Two-electron density-matrix bounds for singlet PS⁻, (8e, 10o)

The bond length is set to 2.01 Å. H is the Coulomb Hamiltonian of 8 electrons in the 10 natural orbitals of a ¹A₁ CASSCF/def2-SVP solution, with 12 inner orbitals (8 a₁, 2 b₁, 2 b₂) kept full. This finite model is defined by its integrals in double precision, and its lower bounds say nothing about the continuum.

Orbitals (C2v labels; main atomic weights; outer means beyond the valence shells):
1 (a₁): σ; S 3p 58%, S 3s 24%
2 (b₁), 3 (b₂): π; S 3p 72%, P 3p 27%
4 (b₁), 5 (b₂): π*; P 3p 72%, S 3p 27%
6 (a₁): partly outer σ
7 (b₁), 8 (b₂): outer S dπ
9 (a₂), 10 (a₁): outer S dδ

The determinant Φ with occupations |2222000000⟩ lies at −737.9924 hartree. E is H's lowest singlet eigenvalue, in millihartree (mEh) from there, and −E will be called the correlation energy. How closely does each positivity condition bound E, and what does it forbid?

Energy bounds are rounded outwards (lower ones down, upper ones up). The gaps and percentages that follow come from the printed numbers, and are rounded down where marked ≥.

⟨H⟩ is linear in the one- and two-electron density matrices (the moments), so its minimum under conditions that every state obeys is a lower bound, here certified in interval arithmetic. The minimizing moments are called the optimum. With annihilators a, occupations n = a†a and their total N, ⟨B†B⟩ ≥ 0 for any linear combination B of monomials aa (D), a†a† (Q) or a†a (G). For aaa (T1) or a†aa (T2), the three-electron terms cancel in ⟨B†B + BB†⟩ ≥ 0. The moments are spin-invariant, and obey the sum rules ⟨X(N − 8)⟩ = ⟨XS_z⟩ = 0 for X = 1 or a†a. So the 8 electrons form 10 singlet and 18 triplet pairs, and the 12 holes 21 and 45. The 722 distinct moments fill blocks of these sizes.
operators | A₁ | A₂ | B₁ | B₂
D, Q, spin 0 | 19 | 12 | 12 | 12
D, Q, spin 1 | 9 | 12 | 12 | 12
G, spin 0 | 28 | 24 | 24 | 24
G, spin 1 | 28 | 24 | 24 | 24
T1, spin 1/2 | 83 | 81 | 83 | 83
T1, spin 3/2 | 28 | 36 | 28 | 28
T2, spin 1/2 | 252 | 244 | 252 | 252
T2, spin 3/2 | 111 | 117 | 111 | 111

Full CI (3,540 ¹A₁ functions) gives a state Ψ with the leading weights |2222000000⟩ 0.469, |2220200000⟩ 0.469, |2202200000⟩ 0.0090, |2022200000⟩ 0.0090, |1212110000⟩ 0.0027, |1121210000⟩ 0.0027 and occupations 1.966, 1.960, 1.960, 1.020, 1.020, 0.026, 0.013, 0.013, 0.012, 0.011. With such a weight, Φ may lie well above the Hartree–Fock determinant, which would make relative gaps look smaller. Another singlet has practically the same energy, so an optimum may resemble a mixture of states more than Ψ. Ψ proves E ≤ −106.909 and is numerically exact, so a lower bound's gap to that is its own slack. Among cheaper upper bounds, CISD (91 functions) gives −91.3, CISDT (461 functions) gives −93.9 and CISDTQ (1,415 functions) gives −106.05.

In the ladder, Pauli caps each spin orbital at one electron. An eigenvalue is the least value of a condition's mean square over B with coefficients of norm 1, and the last column has those below −10⁻⁵ of the next two conditions, at each optimum.
conditions | E ≥ | gap | gap over −E | seconds | eigenvalues
D | −2444 | 2337.091 | 2186% | 0.4 | Q −3.0, G −8.4
D+Pauli | −2145 | 2038.091 | 1906% | 0.4 | Q −1.0, G −5.1
DQ | −686 | 579.091 | 542% | 0.4 | G −0.98, T1 −0.37
DG | −158.8 | 51.891 | 49% | 0.6 | Q −0.20, T1 −0.20
DQG | −137.2 | 30.291 | 28% | 0.7 | T1 −0.010, T2 −0.018
DQG+T1 | −127.1 | 20.191 | 19% | 1.7 | T2 −0.0071
DQG+T2 | −108.719 | 1.810 | 1.7% | 12 | T1 −0.00052
DQG+T1+T2 | −108.675 | 1.766 | 1.7% | 13 | –

D alone lets orbital 1 [σ] hold 3.20 electrons, and Pauli closes 13% of the D gap.

The D+Pauli optimum violates Q, for example on orbital 1 [σ]. For B = a†₁↑a†₁↓, B†B = (1−n₁↑)(1−n₁↓) = 1 − n₁↑ − n₁↓ + n₁↑n₁↓ has the mean 0.008 in Ψ, but −0.595 in that optimum. In all, Q closes 72% of the D+Pauli gap. Imposing this inequality alone gives E ≥ −2077, or 4.7% of the gain from Q.

The DQ optimum violates G, for example on orbitals 4, 5 [π*] and 9, 10 [outer S dδ]. Take B₁ = a†₄↑a₁₀↓ and B₂ = a†₅↑a₉↓.
rounded mean of | Ψ | DQ
B₁†B₁ = (1−n₄↑)n₁₀↓ = n₁₀↓ − n₄↑n₁₀↓ | 0.003 | −0.016
B₂†B₂ = (1−n₅↑)n₉↓ = n₉↓ − n₅↑n₉↓ | 0.003 | −0.021
B₁†B₂ = a†₁₀↓a₄↑a†₅↑a₉↓ = −a†₅↑a†₁₀↓a₉↓a₄↑ | 0.000 | −0.111
The last column's −0.021 for B₂ is already impossible, and the cross term makes it worse. For B = B₁ + B₂, ⟨B†B⟩ = −0.016 − 0.021 − 2×0.111 = −0.259, against 0.006 in Ψ. In all, G closes 95% of the DQ gap. Imposing this 2×2 block alone gains next to nothing. All of G on these 4 orbitals gives E ≥ −677, or 1.6% of the gain from G.

The DG optimum violates Q, for example on orbitals 2 [π] and 4 [π*]. Take B₁ = a†₄↑a†₄↓ and B₂ = a†₂↑a†₂↓.
rounded mean of | Ψ | DG
B₁†B₁ = (1−n₄↑)(1−n₄↓) = 1 − n₄↑ − n₄↓ + n₄↑n₄↓ | 0.484 | 0.237
B₂†B₂ = (1−n₂↑)(1−n₂↓) = 1 − n₂↑ − n₂↓ + n₂↑n₂↓ | 0.013 | 0.032
B₁†B₂ = a₄↓a₄↑a†₂↑a†₂↓ = a†₂↑a†₂↓a₄↓a₄↑ | −0.066 | −0.171
In the last column the cross term's size exceeds the Cauchy–Schwarz limit √(0.237×0.032) = 0.087. For B = B₁ + 2B₂, ⟨B†B⟩ = 0.237 + 4×0.032 − 4×0.171 = −0.319, against 0.272 in Ψ. In all, Q closes 42% of the DG gap. Imposing this 2×2 block alone gives E ≥ −155.6, or 15% of the gain from Q. All of Q on these 2 orbitals gives E ≥ −152.8, or 28% of that gain.

The DQG optimum violates T1, for example on orbitals 2 [π], 4 [π*] and 7 [outer S dπ]. For B = a₇↑a₄↑a₂↑ (braces are anticommutators), {B†, B} = n₂↑n₄↑n₇↑ + (1−n₂↑)(1−n₄↑)(1−n₇↑) = 1 − n₂↑ − n₄↑ − n₇↑ + n₂↑n₄↑ + n₂↑n₇↑ + n₄↑n₇↑ has the mean 0.003 in Ψ, but −0.005 in that optimum. In all, T1 closes 33% of the DQG gap. Imposing this inequality alone gives E ≥ −136.8, or 4.0% of the gain from T1. All of T1 on these 3 orbitals gives E ≥ −136.8, or 4.0% of that gain.

The DQG optimum violates T2, for example on orbitals 2, 3 [π] and 5 [π*]. Take B₁ = a†₅↓a₃↑a₂↑ and B₂ = a†₂↓a₅↑a₃↑.
rounded mean of | Ψ | DQG
{B₁†, B₁} = n₂↑n₃↑(1−n₅↓) + (1−n₂↑)(1−n₃↑)n₅↓ = n₅↓ + n₂↑n₃↑ − n₂↑n₅↓ − n₃↑n₅↓ | 0.4799 | 0.4927
{B₂†, B₂} = (1−n₂↓)n₃↑n₅↑ + n₂↓(1−n₃↑)(1−n₅↑) | 0.0175 | 0.0007
{B₁†, B₂} = [n₃↑ + (1−n₃↑)]a†₂↑a†₂↓a₅↓a₅↑ = a†₂↑a†₂↓a₅↓a₅↑ | 0.0659 | 0.0417
In the last column the cross term's size exceeds the Cauchy–Schwarz limit √(0.4927×0.0007) = 0.0186. For B = B₁ − 8B₂, ⟨B†B + BB†⟩ = 0.4927 + 64×0.0007 − 16×0.0417 = −0.1297, against 0.5455 in Ψ. In all, T2 closes 94% of the DQG gap. Imposing this 2×2 block alone gains next to nothing. All of T2 on these 3 orbitals gains next to nothing.

The DQG+T1 optimum violates T2, for example on orbitals 1 [σ] and 6 [partly outer σ]. For B = a†₁↓a₆↑a₁↑, {B†, B} = n₁↑(1−n₁↓)n₆↑ + (1−n₁↑)n₁↓(1−n₆↑) = n₁↓ − n₁↑n₁↓ + n₁↑n₆↑ − n₁↓n₆↑ has the mean 0.0034 in Ψ, but −0.0008 in that optimum. In all, T2 closes 91% of the DQG+T1 gap. Imposing this inequality alone gains next to nothing. All of T2 on these 2 orbitals gains next to nothing.

The optima's moments, here and above, are uncertified. In this selection, n with no arrow counts both spins, and S is an orbital's spin.
rounded mean of | Ψ | DQG+T1+T2 | DQG+T1 | DQG | DQ
n₁ | 1.966 | 1.964 | 1.961 | 1.960 | 1.775
n₂, n₃ | 1.960 | 1.955 | 1.948 | 1.947 | 1.759
n₄, n₅ | 1.020 | 1.024 | 1.024 | 1.019 | 0.937
n₆ | 0.026 | 0.027 | 0.032 | 0.035 | 0.225
n₇, n₈ | 0.013 | 0.013 | 0.016 | 0.018 | 0.118
n₉ | 0.012 | 0.012 | 0.016 | 0.019 | 0.194
n₁₀ | 0.011 | 0.012 | 0.016 | 0.019 | 0.178
a†₅↑a†₅↓a₄↓a₄↑ | −0.480 | −0.237 | −0.235 | −0.236 | 0.286
a†₆↑a†₆↓a₁↓a₁↑ | −0.069 | −0.070 | −0.077 | −0.084 | −0.245
a†₅↑a†₅↓a₃↓a₃↑ | −0.066 | −0.036 | −0.043 | −0.047 | −0.178
S₁·S₆ | −0.009 | −0.009 | −0.008 | −0.009 | −0.051

So −108.675 ≤ E ≤ −106.909. CISD provably holds at least 91.3/137.2 ≥ 66.5% of the correlation energy by DQG, and 91.3/108.675 ≥ 84.0% by DQG+T1+T2.